An off-centre donor in a parabolic wire

The confinement has ω_x = 0.25 and ω_y = 0.25. In effective atomic units and without spin, H = ½p² + 0.03125(x − 1)² + 0.03125y² − 1/r. Enclose E, the lowest level with even parity under y → −y and even parity under z → −z, in the 3D continuum.

Bounds, including intermediate ones, are rounded outwards (lower ones down, upper ones up), and each ε up to which W ≥ 0 is proved is rounded down. Gaps and percentages come from the printed numbers.

Expanded, H = H₀ − 1/r with H₀ = ½p² + 0.03125ρ² − 0.0625x + 0.03125, where ρ² = x² + y². Its normal modes have Ω = 0.25 along x; Ω = 0.25 along y, and motion along z is free. So its spectrum in the sector starts at E₀ = 0.25.

Dropping the harmonic terms leaves the Coulomb level n = 1, so E ≥ −1/2. Giving 0.47p² to the attraction puts its level n = 1 at −0.5/0.94. Then H₀ − 0.47p² starts at 0.25·√0.06 ≥ 0.0612. Together, E ≥ −0.4708. From above, the trial function e^(−λr) with nℓ, abs(m) = 1s, 0 has ⟨H⟩ = 0.5λ² − λ + 0.03125 + 0.0625/λ², and λ = 1.1 gives E ≤ −0.4120.

To prove E ≥ ε, show that H − ε has no negative eigenvalue. For a share t of the kinetic energy, write H − ε = [t(p² + λ²)/2 − 1/r] + W. The bracket is diagonal in the Sturmians, which are Coulomb functions with the common exponent λ and ⟨1/r⟩ = 1. Its entries are tλn − 1, with n = radial nodes + ℓ + 1, so only the first few are negative. If W ≥ 0, then W ≥ WP(PWP)⁻¹PW for any projector P (Aronszajn), and with P on a few Sturmians that leaves a finite matrix. For one function φ, with w = ⟨s, Wφ⟩ on each Sturmian s, the determinant changes sign, so that one negative eigenvalue is lifted, if ⟨φ, Wφ⟩ + Σw²/(tλn − 1) < 0. Sturmians left out of a table have w = 0.

Take t = 0.757, λ = 1.2 and ε = −0.4228. Then H₀ − 0.3785p² starts at 0.25·√0.243 ≥ 0.12323. That is at least ε + tλ²/2 = 0.12224, so W ≥ 0. For the single Sturmian φ with nℓ, abs(m) = 1s, 0,
  Wφ = [0.2916/r − 0.26595 + 0.03125ρ² − 0.0625x]φ.
The table has each operator's element between s and φ at λ = 1. By scaling, w is their sum with the weights −0.26595/1.2 = −0.221625, 0.03125/1.2³ ≈ 0.0180845 and −0.0625/1.2² ≈ −0.0434028, plus 0.2916 for s = φ.
s (nℓ, abs(m)) | overlap | ρ² | x | w | tλn − 1 | w²/(tλn − 1)
1s, 0 | 1 | 2 | 0 | 0.10614 | −0.0916 | −0.12299
2s, 0 | −√2/2 | −3√2 | 0 | 0.079987 | 0.8168 | 0.0078329
2p, 1 | 0 | 0 | −√2 | 0.061381 | 0.8168 | 0.0046127
3s, 0 | 0 | 2√3 | 0 | 0.062647 | 1.7252 | 0.0022749
3p, 1 | 0 | 0 | √2/2 | −0.030690 | 1.7252 | 5.46e-4
3d, 0 | 0 | −√6 | 0 | −0.044298 | 1.7252 | 0.0011374
4s, 0 | 0 | −1 | 0 | −0.018085 | 2.6336 | 1.24e-4
4d, 0 | 0 | 1 | 0 | 0.018085 | 2.6336 | 1.24e-4
The last column and ⟨φ, Wφ⟩ = 0.10614 add up to −2.0e-4 < 0. That lifts the bracket's only negative entry, so E ≥ −0.4228.

A mixture φ = Σ c·s does better, at t = 0.95, λ = 1 and ε = −0.422. Then H₀ − 0.475p² starts at 0.25·√0.05 ≥ 0.055901. That covers ε + tλ²/2 = 0.053. With ⟨X⟩ for ⟨s, Xφ⟩ at λ = 1,
  w = ⟨s, Wφ⟩ = 0.05·n·c − 0.04675⟨1⟩ + 0.03125⟨ρ²⟩ − 0.0625⟨x⟩.
s (nℓ, abs(m)) | c | ⟨1⟩ | ⟨ρ²⟩ | ⟨x⟩ | w | tλn − 1 | w²/(tλn − 1)
1s, 0 | 15 | 14.2929 | 25.7574 | 1.41421 | 0.79834 | −0.05 | −12.747
2s, 0 | 1 | −8.60660 | −49.6396 | −3.00000 | −0.86138 | 0.9 | 0.82442
2p, 1 | −1 | −2.00000 | −12.0000 | −18.2132 | 0.75683 | 0.9 | 0.63644
3s, 0 | 0 | −1.22474 | 32.3656 | 2.44949 | 0.91559 | 1.85 | 0.45314
3p, 1 | 0 | 1.0000 | 18.000 | 6.6066 | 0.10284 | 1.85 | 0.00572
3d, 2 | 0 | 0 | 0 | 3.0000 | −0.18750 | 1.85 | 0.0190
3d, 0 | 0 | 0 | −28.082 | −1.7321 | −0.76931 | 1.85 | 0.31991
4s, 0 | 0 | 0 | −2.2721 | −0.70711 | −0.026809 | 2.8 | 2.57e-4
4p, 1 | 0 | 0 | −11.384 | 1.5811 | −0.45457 | 2.8 | 0.0738
4d, 2 | 0 | 0 | 0 | −1.22474 | 0.076546 | 2.8 | 0.00209
4d, 0 | 0 | 0 | 6.5147 | 0.70711 | 0.15939 | 2.8 | 0.00907
4f, 1 | 0 | 0 | 6.1968 | 0 | 0.19365 | 2.8 | 0.0134
5s, 0 | 0 | 0 | −3.1623 | 0 | −0.098822 | 3.75 | 0.00260
5p, 1 | 0 | 0 | 2.6833 | 0 | 0.083853 | 3.75 | 0.00188
5d, 0 | 0 | 0 | 2.64575 | 0 | 0.082680 | 3.75 | 0.00182
5f, 1 | 0 | 0 | −2.1909 | 0 | −0.068466 | 3.75 | 0.00125
Here Σ cw = 10.36 and the last column sums to −10.38. Their total is negative, so E ≥ −0.422.

Now P takes all Sturmians with n ≤ N. The upper bound is Rayleigh–Ritz's in the same shells, with its own λ, and both are checked in interval arithmetic.
N | functions | λ | t | lower | upper | gap/binding | seconds, given λ
1 | 1 | 1.2 | 0.757 | −0.4227 | −0.4120 | 0.016 | 0.02
2 | 3 | 1 | 0.95 | −0.42114 | −0.4186 | 0.0038 | 0.01
3 | 7 | 1.2 | 0.755 | −0.42076 | −0.42029 | 7.0e-4 | 0.02
5 | 22 | 1.2 | 0.75 | −0.4206551 | −0.420636 | 2.8e-5 | 0.02
7 | 50 | 1.5 | 0.52 | −0.42064708 | −0.42064643 | 9.7e-7 | 0.03
The binding energy obeys 0.67064643 ≤ E₀ − E ≤ 0.67064708, and relative gaps use its lower end. The earlier lower bounds fall short of the best upper one by 12% (free atom), 7.5% (shared kinetic energy), 0.32% (one-function projection) and 0.20% (mixture).

Perturbation theory from −1/2 adds 0.09375 at first order, and −0.01400 (ℓ = 0), −9/1024 (ℓ = 1) and −5/1536 (ℓ = 2) at second order. Its total, −0.4323, is below the best lower bound by 1.7% of the binding energy.

Keeping only the lowest angular momenta, at N = 5 and the same λ, with t searched afresh:
max ℓ | its weight in ψ at N = 7 (uncertified) | lower | upper
0 | 0.99090 | −0.42146 | −0.4147
1 | 0.00766 | −0.42081 | −0.4195
2 | 0.00138 | −0.420662 | −0.420575
3 | 5.2e-5 | −0.4206555 | −0.420629

At N = 5 and λ = 1.2, a small t leaves more Sturmians with tλn < 1, and a large t makes W ≥ 0 fail sooner:
t | 1/(tλ) | W ≥ 0 is proved up to ε = | lower
0.08 | 10.4 | 0.1821 | none found
0.2 | 4.17 | 0.0796 | −0.42087
0.4 | 2.08 | −0.0944 | −0.420688
0.75 | 1.11 | −0.4150 | −0.4206551
0.87 | 0.958 | −0.5363 | −0.537

The best Ritz function's moments (uncertified), with the first trial's in brackets, are ⟨1/r⟩ ≈ 1.07 (1.10), ⟨x²⟩ ≈ 0.796 (0.826), ⟨y²⟩ ≈ 0.756 (0.826), ⟨z²⟩ ≈ 0.891 (0.826) and ⟨x⟩ ≈ 0.152 (0).

Other levels, bounded the same way:
sector | level | lower | upper | level − E ≥ | ≤
even in y, odd in z | 1 | 0.03557 | 0.03559 | 0.45621 | 0.45624
odd in y, even in z | 1 | 0.16446 | 0.16447 | 0.58510 | 0.58512
odd in y, odd in z | 1 | 0.33403 | 0.33413 | 0.75467 | 0.75478

The sector's lowest level of H + gx is concave in g, and its slope is the mean ⟨x⟩. So the chords between lower bounds at ±g and E ≤ −0.42064643 enclose that mean.
g | lower at g | lower at −g | mean ≥ | ≤
0.02 | −0.41811097 | −0.42421717 | 0.126 | 0.179
0.002 | −0.42034791 | −0.42095657 | 0.1492 | 0.1551
0.0002 | −0.42061670 | −0.42067756 | 0.1486 | 0.1557